Raising a lower bound a few Pauli strings at a time: one C–H σ bond and two C–N σ bonds of dimethylamine with the three bonds at N each 24° out of plane

Dimethylamine (C₂H₇N, SMILES CNC, with its heavy atoms numbered from the left), with the three bonds at N each 24° out of plane. Bond lengths in Å: C1–N, N–C3 1.45; C1–H5 1.10. We keep 6 electrons in 6 localized RHF/6-31G orbitals, and freeze the other 20. Filled in the mean field: 1 = σ(C1–N), 2 = σ(N–C3), 3 = σ(C1–H5). Empty: 4 = σ*(C1–N), 5 = σ*(N–C3), 6 = σ*(C1–H5).

We keep only the states in which each of the orbital pairs (1, 4), (2, 5) and (3, 6) holds one up and one down electron. Each electron is then a qubit, which is 0 in the first orbital of its pair and 1 in the second. Qubits 1, 2 and 3 are the pairs' up electrons, and 4, 5 and 6 their down electrons. Leaving out states can only raise the energy, so a lower bound for these qubits is not one for the whole active space. In Pauli strings, with rounded coefficients in millihartree and without its constant or any very small terms, H is defined as the average of this sum and its image under the exchange of qubits 1 ↔ 4, 2 ↔ 5 and 3 ↔ 6:
22 X1 − 957 Z1 − 10 X2 − 958 Z2 + 5 X3 − 853 Z3 − 90 X1X2 + 2 Y1Y2 + 47 X1X3 − 3 Z1X3 + 170 X1X4 − 23 X1Z4 + 15 Z1Z4 − 123 X1X5 + 2 Z1Z5 + 75 X1X6 − 10 Z1X6 + 24 X2X3 − 5 X2Z3 + 2 Z2X3 + 170 X2X5 + 23 X2Z5 + 15 Z2Z5 + 24 X2X6 − 6 X2Z6 + 2 Z2X6 + 157 X3X6 + 4 X3Z6 + 13 Z3Z6

E₀ is the lowest eigenvalue of this H. Its energy is linear in the moments, the expectation values of Pauli strings. As H is real, we can take the state to be real, so that strings with an odd number of Y's have moment zero. We also average the state over the exchange, so that a string and its image have the same moment. Minimizing ⟨H⟩ over all values of the moments that meet a chosen set of necessary conditions is a semidefinite program, and gives a lower bound (the moment or sum-of-squares hierarchy, or bootstrap).

The conditions that we impose are:
- Box bounds: every moment is within ±1.
- The square O†O has ⟨O†O⟩ ≥ 0 for every real combination O of the operators in a chosen basis, so that their moment matrix ⟨A†B⟩ is positive semidefinite. The basis can hold 1 and any string on one or two qubits, times i if it has an odd number of Y's. Products follow from X² = Y² = Z² = 1, XY = iZ, YZ = iX and ZX = iY. A moment enters the program when it first appears in H or in a condition, so a larger basis can bring new unknowns. So we test a candidate on the known part of its matrix, leaving out the operators whose products with it are new moments.

This H is small enough to diagonalize, so we do that first. To make a trial state, we take the main kets of the exact lowest state, and optimize and round their amplitudes. This trial state, which we don't normalize, gives an upper bound. Its kets give the qubits in order, with Z = 1 on 0 and Z = −1 on 1.
ψ = 100|000000⟩ − 9|100100⟩ − 9|010010⟩ − 9|001001⟩ + 3|010100⟩ + 3|100010⟩ − 2|001100⟩ − 2|100001⟩ + |110000⟩ + |000110⟩ + |110110⟩ + |101101⟩
Its energy is U ≈ −2771.934, and its correlation energy, counted from its first ket, is 49. By the gap we mean U minus the lower bound, and by a gain or loss a rise or fall of the lower bound. We also use E₀ to judge our progress and decide when to stop.

We start with these operators in the basis:
Basis: 1
The bound is then −3810.

At each step we look for single operators or small groups that would rule out the current minimizer, and shortlist them, mainly by cheap estimates that use ψ. We try each candidate by solving again, and keep the one that raises the bound most per operator. Those that we show or work through are picked afterwards: the winner, and a sample that favours large gains and violations. Choices are made before rounding, and ties or very near ties are broken arbitrarily. Gains, losses and computed bounds follow from the rounded gaps, so a very small gain or loss shows as zero. Moments, matrix entries, weights and other diagnostics are each rounded from unrounded values, so they can disagree in the last digits, or show as zero when small. Numbers are computed in floating point unless they are called proved. Proved bounds are rounded outwards, and the windows between them come from the printed numbers, as do percentages. By the minimizer we mean the optimal moments, taken near their analytic centre if they aren't unique.

The dual solution is a certificate: it writes ⟨H⟩ as the bound plus nonnegative terms, such as weighted squares. A term's slack is its value in ψ, so the slacks add up to the gap and show where the bound, or ψ, falls short. In a tight certificate, an operator's square can therefore have a large weight only if the operator nearly annihilates ψ. A certificate's split into squares isn't unique, so squares that we quote in different places can come from different splits.

Step 1. The gap is 1038. We try 12 candidates, and show 7.
Terms with most slack, taking at most one from each block: 170(1 + ⟨X2X5⟩) has 140; 170(1 + ⟨X1X4⟩) has 140.
(a) The minimizer has ⟨X1X3⟩ = −1 (0.01 in ψ; coefficient 47 in ⟨H⟩, counting every term with this moment), ⟨X1⟩ = −1 (0.00 in ψ; coefficient 22 in ⟨H⟩), ⟨X3⟩ = −1 (0.00 in ψ; coefficient 5 in ⟨H⟩), ⟨Z1⟩ = 1, ⟨X1Z4⟩ = 1 and ⟨Z1X6⟩ = 1. For O = X1 + X3 − Z4 + 1,
⟨O†O⟩ = 4 + 2⟨X1X3⟩ − 2⟨X1Z4⟩ + 2⟨X1⟩ − 2⟨Z1X6⟩ + 2⟨X3⟩ − 2⟨Z1⟩ = 4.00 (diagonal) − 12.00 (cross terms) = −8.00, against 2.1 in ψ.
Adding X1, X3 and Z4 would constrain ⟨X1X3⟩, ⟨X1Z4⟩, ⟨X1⟩, ⟨Z1⟩ and 2 more, whose box-bound terms have slack 47 + 23 + 22 + 18 + 15 = 125. They gain 56, though none of them helps alone.
(b) The minimizer has ⟨X1X2⟩ = 1 (0.01 in ψ; coefficient −90 in ⟨H⟩), ⟨X1X5⟩ = 1 (0.06 in ψ; coefficient −123 in ⟨H⟩) and ⟨X2X5⟩ = −1 (−0.18 in ψ; coefficient 170 in ⟨H⟩). For O = X1X2 + X1X5 − 1,
⟨O†O⟩ = 3 + 2⟨X2X5⟩ − 2⟨X1X2⟩ − 2⟨X1X5⟩ = 3.00 − 2.00 − 2.00 − 2.00 = −3.00, against 2.5 in ψ.
Adding X1X2 and X1X5 would constrain ⟨X2X5⟩, ⟨X1X5⟩ and ⟨X1X2⟩, whose box-bound terms have slack 140 + 116 + 89 = 345. They gain 172, though neither helps alone.
Gains from other candidates: X1, X1X3 and X1Z4 → 56; iY1, Z1X4 and Z1X6 → 125; X2, X1X2 and X2X4 → 201; Z2 and iY2X5 → 155; X1X4 and X1X5 → 172.
We keep X1X2 and X1X5.

Step 2. The gap is 866. We try 29 candidates, and show 10.
(a) The minimizer has ⟨X2X5⟩ = −0.86 (−0.18 in ψ; coefficient 170 in ⟨H⟩) and ⟨Z2⟩ = 1. For O = X1X5 + 0.8 iX1Y5 + 0.7 X1X2,
⟨O†O⟩ = 2.13 − 1.6⟨Z2⟩ + 1.4⟨X2X5⟩ = 2.13 − 1.60 − 1.20 = −0.67, against 0.31 in ψ.
Adding iX1Y5 would constrain ⟨Z2⟩, whose box-bound term has slack 17. It gains 120.
(b) The minimizer has ⟨X2X6⟩ = −1 (0.00 in ψ; coefficient 24 in ⟨H⟩) and ⟨X2X3⟩ = −1 (0.00 in ψ; coefficient 24 in ⟨H⟩). For O = X1X2 + X1X5 + X1X6,
⟨O†O⟩ = 3 + 2⟨X2X5⟩ + 2⟨X2X6⟩ + 2⟨X2X3⟩ = 3.00 − 1.72 − 2.00 − 2.00 = −2.72, against 2.6 in ψ.
Adding X1X6 would constrain ⟨X1X6⟩, ⟨X2X6⟩ and ⟨X2X3⟩, whose box-bound terms have slack 72 + 24 + 24 = 120. It gains 34.
Gains from other candidates: X1 → 15; Z1 and iY1X6 → 110; iX1Y2 → 85; X1X3 → 34; Z1Z4 → 13; iY1X5 → 18; Z2Z5 → 13; X4X5 → 8.
We keep iX1Y5. To see why iX1Y5 and X1X5 go together, note that iX1Y5|000000⟩ = −X1X5|000000⟩. So this ket of ψ is annihilated by iX1Y5 + X1X5. Its square averages to 0.036 in ψ, against 1.0 for iX1Y5 alone. The new certificate has iX1Y5 in the square of X1X5 + iX1Y5 + 0.18 X1X2 − 0.13, with weight 480.

Step 3. The gap is 746. We try 30 candidates, and show 13.
(a) The minimizer has ⟨X1X2⟩ = 1 (0.01 in ψ; coefficient −90 in ⟨H⟩) and ⟨Z2⟩ = 1.00. For O = X1X5 − 0.7 X1X4 + 0.7 iX1Y5,
⟨O†O⟩ = 1.98 − 1.4⟨X1X2⟩ − 1.4⟨Z2⟩ = 1.98 − 1.40 − 1.40 = −0.82, against 0.59 in ψ.
Adding X1X4 would constrain ⟨X1X4⟩ and ⟨X1X2⟩, whose box-bound terms have slack 140 + 34 = 174. It gains 75.
(b) The minimizer has ⟨X1⟩ = −1 (0.00 in ψ; coefficient 22 in ⟨H⟩) and ⟨X2⟩ = 1 (0.00 in ψ; coefficient −10 in ⟨H⟩). For O = X2 + X1X2 − 1,
⟨O†O⟩ = 3 + 2⟨X1⟩ − 2⟨X2⟩ − 2⟨X1X2⟩ = 3.00 − 2.00 − 2.00 − 2.00 = −3.00, against 3.0 in ψ.
Adding X2 would bring in the new moment ⟨X1X2X5⟩, and constrain ⟨X1⟩ and ⟨X2⟩, whose box-bound terms have slack 22 + 10 = 32. It gains 20.
Gains from other candidates: X1 → 28; X1 and X1X4 → 107; Z1 → 70; iX1Y2 → 59; iY1X2 → 66; X1X3, X1Z5 and X1X6 → 179; iY1X5 → 4; Y1Y5 → 4; X1Z6 → 5; X3X5 and X4X5 → 136; X3X6 and iY3X6 → 142.
We keep X1X4.

Step 4. The gap is 671. We try 29 candidates, and show 9.
(a) The minimizer has ⟨X1X4⟩ = −1 (−0.18 in ψ; coefficient 170 in ⟨H⟩) and ⟨Z1⟩ = 1. For O = X1X4 + 0.7 iX1Y4 + 0.7,
⟨O†O⟩ = 1.98 − 1.4⟨Z1⟩ + 1.4⟨X1X4⟩ = 1.98 − 1.40 − 1.40 = −0.82, against 0.36 in ψ.
Adding iX1Y4 would constrain ⟨Z1⟩ and ⟨Y1Y2⟩, whose box-bound terms have slack 18 + 2 = 20. It gains 154.
(b) The minimizer has ⟨X1Z4⟩ = 1 (0.00 in ψ; coefficient −23 in ⟨H⟩). For O = X1X4 + 0.7 iY1 + 0.7,
⟨O†O⟩ = 1.98 − 1.4⟨X1Z4⟩ + 1.4⟨X1X4⟩ = 1.98 − 1.40 − 1.40 = −0.82, against 1.7 in ψ.
Adding iY1 would bring in the new moments ⟨Z1X2⟩ and ⟨Z1X5⟩, and constrain ⟨X1Z4⟩, whose box-bound term has slack 23. It gains 22.
Gains from other candidates: X1 → 32; Z1 → 152; Z4 → 149; Z6 and iX3Y6 → 143; X1X3 → 136; iY1X4 → 149; X3X5 → 17.
We keep iX1Y4. Note that iX1Y4|000000⟩ = −X1X4|000000⟩. So this ket of ψ is annihilated by iX1Y4 + X1X4. Its square averages to 0.038 in ψ, against 1.0 for iX1Y4 alone. The new certificate has iX1Y4 in the square of X1X4 + 0.98 iX1Y4 + 0.002 iX1Y5 + 0.17 + …, with weight 486, and its cross terms with iX1Y4 supply all of the coefficient 2 of ⟨Y1Y2⟩ in ⟨H⟩.

Step 5. The gap is 517. We try 29 candidates, and show 10.
(a) The minimizer has ⟨X1⟩ = −1 (0.00 in ψ; coefficient 22 in ⟨H⟩), ⟨X1Z4⟩ = 1 (0.00 in ψ; coefficient −23 in ⟨H⟩) and ⟨Z1⟩ = 0.98. For O = X4 + X1X4 + iX1Y4,
⟨O†O⟩ = 3 + 2⟨X1⟩ − 2⟨X1Z4⟩ − 2⟨Z1⟩ = 3.00 − 2.00 − 2.00 − 1.96 = −2.96, against 1.0 in ψ.
Adding X4 would bring in the new moment ⟨X1X2X4⟩, and constrain ⟨X1Z4⟩ and ⟨X1⟩, whose box-bound terms have slack 23 + 22 = 45. It gains 42.
(b) The minimizer has ⟨X1X3⟩ = −1 (0.01 in ψ; coefficient 47 in ⟨H⟩), ⟨X1X6⟩ = −1 (−0.04 in ψ; coefficient 75 in ⟨H⟩), ⟨X2X3⟩ = −1 (0.00 in ψ; coefficient 24 in ⟨H⟩), ⟨X1X2⟩ = 0.02, ⟨X1X4⟩ = −0.17 and ⟨X1X5⟩ = 0.05. For O = X1X3 + 0.6 X1X4 + 0.5 X1X2 + 0.6,
⟨O†O⟩ = 1.97 + 1.2⟨X1X6⟩ + ⟨X2X3⟩ + 1.2⟨X1X3⟩ + 0.6⟨X1X5⟩ + 0.72⟨X1X4⟩ + 0.6⟨X1X2⟩ = 1.97 (diagonal) − 3.48 (cross terms) = −1.51, against 1.8 in ψ.
Adding X1X3 would constrain ⟨X1X6⟩, ⟨X1X3⟩, ⟨X2X6⟩ and ⟨X2X3⟩, whose box-bound terms have slack 72 + 47 + 24 + 24 = 167. It gains 124.
Gains from other candidates: X1 → 32; X2 → 8; Z3 and iY3X6 → 143; iY1X4 → 30; Y1Y5 → 4; X1X6 → 96; X2X3 and X2X6 → 138; X3X5 → 17.
We keep X1X3.

In tables, O combines the new operators, and perhaps some already in the basis, so that its square has a negative average at the minimizer.

Step 6. The gap is 393. We try 30 candidates, and show 10.
Terms with most slack: 157(1 + ⟨X3X6⟩) has 129; the square of X1X3 + 0.54 X1X2 + 0.49 iX1Y4 + 0.86 + … with weight 23 has 43; 15(1 + ⟨Z2Z5⟩) has 30.
The off-diagonal moments that lower the minimizer's energy most, relative to ψ, are ⟨X3X6⟩ = −1 (−0.18 in ψ; coefficient 157 in ⟨H⟩), ⟨X1X3⟩ = −0.85 (0.01 in ψ; coefficient 47 in ⟨H⟩), ⟨X1Z4⟩ = 1 (0.00 in ψ; coefficient −23 in ⟨H⟩) and ⟨X2Z5⟩ = −1 (0.00 in ψ; coefficient 23 in ⟨H⟩).
add | O | ⟨O†O⟩ | in ψ | gain
X1 | X1 + 0.9 X1X3 + 0.9 | −2.4 | 2.6 | 37
X1, iY1X4, Y1Y4 | X1X4 + iY1X4 + 0.8 X1 − 0.8 Y1Y4 | −5.1 | 1.3 | 88
iY1, iY1X4 | iY1 + X1X4 + iY1X4 | −3.0 | 1.0 | 74
X4 | X4 + X1X4 + iX1Y4 | −3.0 | 1.0 | 43
iY4 | iY4 + X1X4 + iX1Y4 | −3.0 | 1.0 | 44
iX1Y3 | X1X3 + 0.8 iX1Y3 + 0.6 | −0.62 | 0.44 | 43
Y1Y4 | X1X4 + iX1Y4 − Y1Y4 | −3.0 | 1.1 | 30
X1X6 | X1X4 + X1X6 + 0.7 iX1Y4 + 0.6 X1X3 | −1.4 | 1.2 | 46
X2X3 | X1X2 + X1X3 + X2X3 + 1 | −1.5 | 4.1 | 7
X3Z4 | X3Z4 − 0.9 X1X3 − 0.9 | −2.4 | 2.6 | 17
We keep X1X6. The new certificate has X1X6 in the square of X1X3 + 0.98 X1X6 + 0.45 iX1Y4 + 0.45 X1X4 + …, with weight 41, and its cross terms with X1X6 supply 36 of the coefficient 47 of ⟨X1X3⟩ in ⟨H⟩.

Step 7. The gap is 347. We try 30 candidates, and show 8.
(a) The minimizer has ⟨Z1Z4⟩ = −1 (0.99 in ψ), ⟨X3⟩ = −1 (0.00 in ψ; coefficient 5 in ⟨H⟩), ⟨Z1X3⟩ = 1 (0.00 in ψ; coefficient −3 in ⟨H⟩), ⟨Z1⟩ = 0.98 and ⟨Z1X6⟩ = 1. For O = X1 + iY1 + X1X3 − X1Z4,
⟨O†O⟩ = 4 − 4⟨Z1⟩ + 2⟨X3⟩ − 2⟨Z1X3⟩ + 2⟨Z1Z4⟩ − 2⟨Z1X6⟩ = 4.00 − 3.92 − 2.00 − 2.00 − 2.00 − 2.00 = −7.92, against 2.1 in ψ.
Adding X1, iY1 and X1Z4 would bring in the new moments ⟨Z1X2⟩ and ⟨Z1X5⟩, and constrain ⟨Z1Z4⟩, ⟨X1Z4⟩, ⟨X1⟩, ⟨X2⟩ and 3 more, whose box-bound terms have slack 30 + 23 + 22 + 10 + 18 = 103. They gain 101, and separately they gain 36, 27 and 30.
(b) The minimizer has ⟨X3X6⟩ = −1 (−0.18 in ψ; coefficient 157 in ⟨H⟩) and ⟨Z3⟩ = 1. For O = X1X3 + 0.7 iX1Y3 + 0.7 X1X6,
⟨O†O⟩ = 1.98 − 1.4⟨Z3⟩ + 1.4⟨X3X6⟩ = 1.98 − 1.40 − 1.40 = −0.82, against 0.36 in ψ.
Adding iX1Y3 would bring in the new moments ⟨Y1Y6⟩ and ⟨Y2Y6⟩, and constrain ⟨Z3⟩, whose box-bound term has slack 14. It gains 141.
Gains from other candidates: X1 → 36; X2 → 8; X1Z5 → 12; iY1X5 → 3; iX1Y6 → 141; Z4X6 → 3.
We keep iX1Y3. Note that iX1Y3|000000⟩ = −X1X3|000000⟩. So this ket of ψ is annihilated by iX1Y3 + X1X3. Its square averages to 0.033 in ψ, against 1.0 for iX1Y3 alone. The new certificate has iX1Y3 in the square of X1X3 + 0.98 iX1Y3 + 0.18 X1X6 + 0.04 X1X4 + …, with weight 434.

Step 8. The gap is 205.9. We try 29 candidates, and show 10.
Terms with most slack: 15(1 + ⟨Z2Z5⟩) has 30; 15(1 + ⟨Z1Z4⟩) has 30.
(a) The minimizer has ⟨X1⟩ = −1 (0.00 in ψ; coefficient 22 in ⟨H⟩), ⟨X1Z4⟩ = 1 (0.00 in ψ; coefficient −23 in ⟨H⟩) and ⟨Z1⟩ = 0.98. For O = iY4 + X1X4 + iX1Y4,
⟨O†O⟩ = 3 − 2⟨X1Z4⟩ + 2⟨X1⟩ − 2⟨Z1⟩ = 3.00 − 2.00 − 2.00 − 1.96 = −2.96, against 1.0 in ψ.
Adding iY4 would bring in the new moments ⟨X1Y3Y4⟩ and ⟨Y1Y2X4⟩, and constrain ⟨X1Z4⟩ and ⟨X1⟩, whose box-bound terms have slack 23 + 22 = 45. It gains 44.4.
(b) The minimizer has ⟨X2⟩ = 1 (0.00 in ψ; coefficient −10 in ⟨H⟩), ⟨X1X2⟩ = 0.02, ⟨X1X5⟩ = 0.05 and ⟨X2X5⟩ = −0.17. For O = X1 − 0.6 X1X2 − 0.6 X1X5 + 0.6,
⟨O†O⟩ = 2.08 − 2.4⟨X2⟩ + 1.2⟨X1⟩ + 0.72⟨X2X5⟩ − 0.72⟨X1X2⟩ − 0.72⟨X1X5⟩ = 2.08 − 2.40 − 1.20 − 0.12 − 0.01 − 0.04 = −1.69, against 1.9 in ψ.
Adding X1 would constrain ⟨X1⟩, ⟨X2⟩ and ⟨X3⟩, whose box-bound terms have slack 22 + 10 + 5 = 37. It gains 36.8.
Gains from other candidates: X4 → 41.6; X4, iY4 and iZ1Y4 → 73.9; X1Z3 → 14.8; iY1Z3 → 2.5; X1Z4 → 31.7; iY1X5 → 3.9; X1Z6 → 9.8; X3Z4 → 8.1.
We keep iY4.

Step 9. The gap is 161.5. We try 29 candidates, and show 6.
Off the diagonal, the energy is lowered most by ⟨X2Z5⟩ = −1 (0.00 in ψ; coefficient 23 in ⟨H⟩), ⟨X1Z4⟩ = 0.98 (0.00 in ψ; coefficient −23 in ⟨H⟩), ⟨X2⟩ = 1 (0.00 in ψ; coefficient −10 in ⟨H⟩) and ⟨Z1X6⟩ = 1 (0.00 in ψ; coefficient −10 in ⟨H⟩).
add | O | ⟨O†O⟩ | in ψ | gain
X1 | X1 − 0.6 X1X2 + 0.6 X1X3 + 0.6 X1X6 | −1.6 | 2.0 | 15.3
X1, iY1, X1Z4 | X1 + iY1 + X1X3 − X1Z4 | −7.9 | 2.1 | 57.5
X1Z2 | X1Z2 + 0.6 X1X3 + 0.6 X1X5 + 0.6 X1X6 | −1.7 | 2.0 | 25.1
X1Z4 | X1Z4 − 0.6 X1X3 − 0.6 X1X6 − 0.6 | −1.7 | 1.9 | 12.1
iY1X4 | X1X4 + iX1Y4 + iY1X4 | −2.9 | 1.1 | 30.2
iY1X5 | X1X5 + iX1Y5 + iY1X5 | −2.9 | 1.0 | 3.9
We keep iY1X4. Note that iY1X4|000000⟩ = −X1X4|000000⟩. So this ket of ψ is annihilated by iY1X4 + X1X4. Its square averages to 0.038 in ψ, against 1.0 for iY1X4 alone. The new certificate has iY1X4 in the square of X1X4 + 0.58 iX1Y4 + 0.41 iY1X4 + 0.17 + …, with weight 32.

Step 10. The gap is 131.3. We try 30 candidates, and show 8.
Terms with most slack: 15(1 + ⟨Z2Z5⟩) has 30; 13(1 + ⟨Z3Z6⟩) has 26.
add | O | ⟨O†O⟩ | in ψ | gain
X1 | X1 − 0.6 X1X2 + 0.6 X1X3 + 0.6 X1X6 | −1.6 | 2.0 | 15.0
iY1 | iY1 + 0.8 X1X3 + 0.8 X1X6 | −1.1 | 2.1 | 3.6
iY2, Z5, Z2Z5 | Z2Z5 − 0.8 Z5 + 0.5 iY2 + 0.9 | −3.1 | 1.5 | 47.9
X1Z2 | X1Z2 + 0.6 X1X3 + 0.6 X1X5 + 0.6 X1X6 | −1.7 | 2.0 | 25.1
X1Z3 | X1Z3 − 0.6 X1X2 + 0.6 iX1Y3 − 0.6 X1X5 | −1.6 | 2.0 | 14.8
iY1Z3 | iX1Y3 + 0.7 X1X3 + 0.7 iY1Z3 | −0.80 | 0.60 | 2.5
X1Z4 | X1Z4 − 0.8 X1X3 − 0.8 X1X6 | −1.1 | 2.1 | 11.8
X1Z5 | X1Z5 + 0.6 X1X2 + 0.6 X1X3 + 0.6 X1X6 | −1.7 | 2.0 | 12.6
We keep X1Z2. The new certificate has X1Z2 in the square of X1X5 + 0.98 iX1Y5 + 0.17 X1X2 + 0.09 X1Z2 + …, with weight 127, and its cross terms with X1Z2 supply all of the coefficient 23 of ⟨X2Z5⟩ in ⟨H⟩.

Step 11. The gap is 106.2. We try 30 candidates, and show 9.
(a) The minimizer has ⟨X2⟩ = 1 (0.00 in ψ; coefficient −10 in ⟨H⟩), ⟨Z2⟩ = 0.98, ⟨X2X5⟩ = −0.17 and ⟨X2Z5⟩ = −0.04. For O = X1 − 0.6 X1X2 − 0.6 X1Z2 − 0.6 X1X5,
⟨O†O⟩ = 2.08 − 2.4⟨X2⟩ − 1.2⟨Z2⟩ + 0.72⟨X2X5⟩ + 0.72⟨X2Z5⟩ = 2.08 − 2.40 − 1.18 − 0.12 − 0.03 = −1.65, against 0.77 in ψ.
Adding X1 would constrain ⟨X2⟩ and ⟨X3⟩, whose box-bound terms have slack 10 + 5 = 15. It gains 16.4.
(b) The minimizer has ⟨X2Z3⟩ = 1 (0.00 in ψ; coefficient −5 in ⟨H⟩) and ⟨X2Z6⟩ = 1 (0.00 in ψ; coefficient −6 in ⟨H⟩). For O = X1Z3 − 0.8 X1X2 − 0.8 X1X5,
⟨O†O⟩ = 2.28 − 1.6⟨X2Z3⟩ − 1.6⟨X2Z6⟩ + 1.28⟨X2X5⟩ = 2.28 − 1.60 − 1.60 − 0.22 = −1.14, against 2.1 in ψ.
Adding X1Z3 would bring in 4 new moments, and constrain ⟨X2Z6⟩, ⟨X3⟩, ⟨X2Z3⟩ and ⟨X3Z6⟩, whose box-bound terms have slack 6 + 5 + 5 + 4 = 20. It gains 14.8.
Gains from other candidates: Z2 and Z5 → 29.2; X1Z3 and X1Z6 → 20.0; iY1Z3 → 2.4; Y1Y5 → 3.9; Z1X6 → 0.6; iZ2Y4 and iY4Z5 → 29.3; iY4Z5 → 0.2.
We keep X1. Note that X1|000000⟩ = X1Z2|000000⟩. So this ket of ψ is annihilated by X1 − X1Z2. Its square averages to 0.036 in ψ, against 1.0 for X1 alone. The new certificate has X1 in the square of X1Z2 − 0.97 X1 + 0.91 X1X5 + 0.14 X1X2 + …, with weight 4.9, and its cross terms with X1 supply all of the coefficient −10 of ⟨X2⟩ in ⟨H⟩.

Step 12. The gap is 89.8. We try 29 candidates, and show 7.
Terms with most slack: 15(1 + ⟨Z2Z5⟩) has 30; 13(1 + ⟨Z3Z6⟩) has 26.
Off the diagonal, the energy is lowered most by ⟨Z1X6⟩ = 1 (0.00 in ψ; coefficient −10 in ⟨H⟩), ⟨X2Z6⟩ = 1 (0.00 in ψ; coefficient −6 in ⟨H⟩) and ⟨X2Z3⟩ = 1 (0.00 in ψ; coefficient −5 in ⟨H⟩).
add | O | ⟨O†O⟩ | in ψ | gain
iY1Z3 | iX1Y3 + 0.7 X1X3 + 0.7 iY1Z3 | −0.80 | 0.60 | 2.5
X1Z4 | X1 − X1Z2 − X1Z4 | −2.9 | 1.0 | 17.1
X1Z5 | X1 − X1Z2 − X1Z5 | −2.9 | 1.1 | 29.3
iY1X5, Y1Y5 | X1X5 + iX1Y5 + iY1X5 − Y1Y5 | −7.9 | 0.02 | 4.0
iX1Y6 | X1Z2 + X1X6 − 0.9 X1 + 0.9 iX1Y6 | −0.20 | 0.082 | 0.2
X1Z6 | X1Z6 − 0.6 X1 − 0.6 X1X2 − 0.6 X1X5 | −1.6 | 0.77 | 14.1
iY1X6 | iY1X6 + 0.7 X1 + 0.7 X1X6 | −0.80 | 0.61 | 8.2
We keep X1Z5. The new certificate has X1Z5 in the square of X1 − 0.93 X1X5 − 0.92 iX1Y5 − 0.52 X1Z5 − 0.05 X1X3 + …, with weight 28, and its cross terms with X1Z5 supply 1.5 of the coefficient 2 of ⟨Z2X6⟩ in ⟨H⟩.

Step 13. The gap is 60.5. We try 29 candidates, and show 10.
Terms with most slack: 13(1 + ⟨Z3Z6⟩) has 26; 10(1 − ⟨Z1X6⟩) has 10.
Off the diagonal, the energy is lowered most by ⟨Z1X6⟩ = 1 (0.00 in ψ; coefficient −10 in ⟨H⟩), ⟨X2Z6⟩ = 1 (0.00 in ψ; coefficient −6 in ⟨H⟩), ⟨X2Z3⟩ = 1 (0.00 in ψ; coefficient −5 in ⟨H⟩) and ⟨X3Z6⟩ = −1 (0.00 in ψ; coefficient 4 in ⟨H⟩).
add | O | ⟨O†O⟩ | in ψ | gain
iY1 | X1 + iY1 − X1Z5 | −2.9 | 1.0 | 15.5
X2, X2Z3, X2Z6 | X2 − X2Z3 − X2Z6 | −2.9 | 1.1 | 35.0
Z3, Z6 | Z3 + Z6 − 1 | −2.9 | 1.1 | 25.1
Z3, X2Z3, Z3Z6 | Z3Z6 − 0.8 Z3 − 0.8 X2Z3 + 1 | −5.1 | 2.1 | 35.0
iY1X2 | X1X2 + iY1X2 + X1X4 + iY1X4 | −0.24 | 0.066 | 0.1
X1Z3 | X1Z3 − 0.6 X1 − 0.6 X1X2 − 0.6 X1X5 | −1.6 | 0.77 | 14.3
X1Z3, X1Z6 | X1Z3 + X1Z6 − 0.8 X1X2 − 0.8 X1X5 | −5.3 | 5.1 | 40.1
X1Z4 | X1 − X1Z2 − X1Z4 | −2.9 | 1.0 | 17.1
X1Z6 | X1Z6 − 0.6 X1 − 0.6 X1X2 − 0.6 X1X5 | −1.6 | 0.77 | 14.1
iY1X6 | iY1X6 + 0.7 X1 + 0.7 X1X6 | −0.80 | 0.61 | 8.2
We keep X1Z3 and X1Z6. The new certificate has X1Z3 in the square of X1 − 0.51 X1Z3 − 0.51 X1Z6 + 0.21 X1X5 + …, with weight 25, and its cross terms with X1Z3 supply −5.3 of the coefficient −6 of ⟨X2Z6⟩ in ⟨H⟩.

Step 14. The gap is 20.35. We try 29 candidates, and show 7.
Terms with most slack: 10(1 − ⟨Z1X6⟩) has 10; 2.0(1 + ⟨Z1Z5⟩) has 3.9.
Off the diagonal, the energy is lowered most by ⟨Z1X6⟩ = 1 (0.00 in ψ; coefficient −10 in ⟨H⟩), ⟨Z1X3⟩ = 1 (0.00 in ψ; coefficient −3 in ⟨H⟩) and ⟨X3X6⟩ = −0.189 (−0.177 in ψ; coefficient 157 in ⟨H⟩).
add | O | ⟨O†O⟩ | in ψ | gain
iY1 | X1 + iY1 − X1Z5 | −2.9 | 1.0 | 15.51
Z2, X3, Z4 | Z4 + 0.9 Z2 − 0.5 X3 − 0.8 | −3.1 | 1.5 | 13.34
iY1X3 | iY1X3 + 0.7 X1 + 0.7 X1X3 | −0.81 | 0.61 | 2.92
Y1Y3 | X1Z3 − 0.7 X1Z2 − 0.7 Y1Y3 | −0.82 | 0.63 | 3.01
X1Z4 | X1 − X1Z2 − X1Z4 | −2.9 | 1.0 | 17.09
iY1Z5 | X1 − X1Z5 − iY1Z5 | −2.9 | 1.0 | 3.90
iY1X6 | iY1X6 + 0.7 X1 + 0.7 X1X6 | −0.81 | 0.61 | 9.71
We keep X1Z4.

With 16 operators added, the bound is −2775.19 and the gap is 3.26. We stop here to keep the program small.

Putting every allowed operator into the basis would leave a gap of 0.933.

To see which of the first 13 choices still matter, we take each out of the final basis in turn:
operators | gain when added | loss if removed now
X1X2, X1X5 | 172 | 445
iX1Y5 | 120 | 152.8
X1X4 | 75 | 129.2
iX1Y4 | 154 | 37.7
X1X3 | 124 | 223.6
X1X6 | 46 | 145.9
iX1Y3 | 141 | 141.0
iY4 | 44.4 | 0.23
iY1X4 | 30.2 | 30.0
X1Z2 | 25.1 | 34.2
X1 | 16.4 | 59.0
X1Z5 | 29.3 | 29.3
X1Z3, X1Z6 | 40.1 | 40.1

A cheaper search takes the candidate with the highest score per operator at each step, without trying the others. Let −v be the lowest eigenvalue that the candidate's block would have at the minimizer, and s the average in ψ of that eigenvector's square. From the same start, each score picks up to 13 operators, and stops sooner if it finds no candidate that fits. These are its picks, and the gap after each:
By the violation v: X1, X2 and X4 → 837; X3 and X6 → 694; Z5 → 681; Z1 → 625; Z2 → 594; Z4 → 564; Z3 and Z6 → 523; iZ1Y2 → 495; iY3X6 → 355.
By the relative violation v/(v + s): Z1 and Z5 → 1034; X3 → 1028; Z4 → 990; Z2 → 956; X1X4 → 802; X2X5 → 647; X2Z5 → 614; X1Z4 → 570; Z6 → 564; Z3 → 538; X2Z6 → 527; iX3Y6 → 386.
By their product v²/(v + s): X1, X3 and Z4 → 982; Z2 → 974; X6 → 874; X5 → 807; Z6 → 788; Z3 and Z3Z6 → 755; Z1 → 725; Z5 → 695; X2 → 517; iZ1Y2 → 445.
The search above left 60.5 after 13 operators.

For a proof in whole numbers, we take the conditions that we chose, and leave out operators or split blocks wherever that loses little. We then search for whole numbers near their sum-of-squares certificate for 20⟨H⟩, by lattice reduction and simulated annealing, having found nothing good enough for 4⟨H⟩ or 10⟨H⟩. Each Gram matrix W below is given by its lower triangle. It is positive semidefinite, since in Gaussian elimination every pivot is positive, and so Σ W_AB ⟨A†B⟩ ≥ 0.

X1X4: 9391
X1X5: −704 9104
iX1Y5: −338 8895 8707
iX1Y4: 8747 −328 20 8412
X1X3: 692 208 92 351 8113
iX1Y3: 324 126 0 0 7943 7792
X1: 317 −272 −271 135 2 −3 1576
X1X2: −615 1700 1640 −541 115 118 −45 347
1: 1650 −615 −543 1514 234 173 68 −196 319
X1Z4: −364 0 −6 −188 −100 −90 −357 0 −63 307
X1X6: 236 125 105 172 1570 1532 6 32 58 −30 307
iY1X4: 450 0 9 181 0 −8 168 0 77 −166 0 262
X1Z2: 10 192 193 17 14 12 −345 33 −8 27 5 0 163
X1Z5: 8 217 217 16 15 13 −324 38 −10 9 6 0 154 161
X1Z3: −2 −53 −52 −7 42 42 −285 −9 3 7 8 0 4 3 141
X1Z6: −3 −41 −40 −7 32 32 −287 −7 2 8 6 0 4 4 134 141
iY4: −1 −1 0 23 1 0 −59 −3 0 50 −1 −24 5 2 1 1 9
Pivots: 9391, 9051, 3.1, 193, 1434, 0.43, 1175, 0.55, 0.41, 145, 0.49, 0.43, 63, 13, 3.5, 0.13, 0.40

Subtract the averages of all these from 20⟨H⟩. For example, these coefficients of 20⟨H⟩ split as follows:
⟨X1X2⟩: −1800 = −1800 (Gram matrices)
⟨Y1Y2⟩: 40 = 40 (Gram matrices)
⟨X1X3⟩: 940 = 940 (Gram matrices)
⟨X1X4⟩: 3400 = 3400 (Gram matrices)
⟨X1X5⟩: −2460 = −2460 (Gram matrices)
⟨X1X6⟩: 1500 = 1500 (Gram matrices)
⟨X2X5⟩: 3400 = 3400 (Gram matrices)
⟨X3X6⟩: 3140 = 3140 (Gram matrices)
The remainder is −55252 − 32⟨Z1⟩ − 32⟨Z2⟩ − 30⟨Z3⟩ − 18⟨Z1Z2⟩ − 16⟨Z1Z3⟩ − 62⟨Z1Z4⟩ − 14⟨Z1Z5⟩ − 14⟨Z1Z6⟩ − 16⟨Z2Z3⟩ − 8⟨Z2Z5⟩ − 14⟨Z2Z6⟩ − 8⟨Z3Z6⟩, which by the box bounds is at least −55516.
So E₀ ≥ −55516/20. The computed bound was −2775.19, so this shorter proof gives up 0.61.

With the trial state, we have proved −2775.80 ≤ E₀ ≤ −2771.93, a window of 3.87, or 7.9% of ψ's correlation energy. Our earlier diagonalization gave E₀ ≈ −2772.87, so the lower bound is off by 2.93 and the upper by 0.94.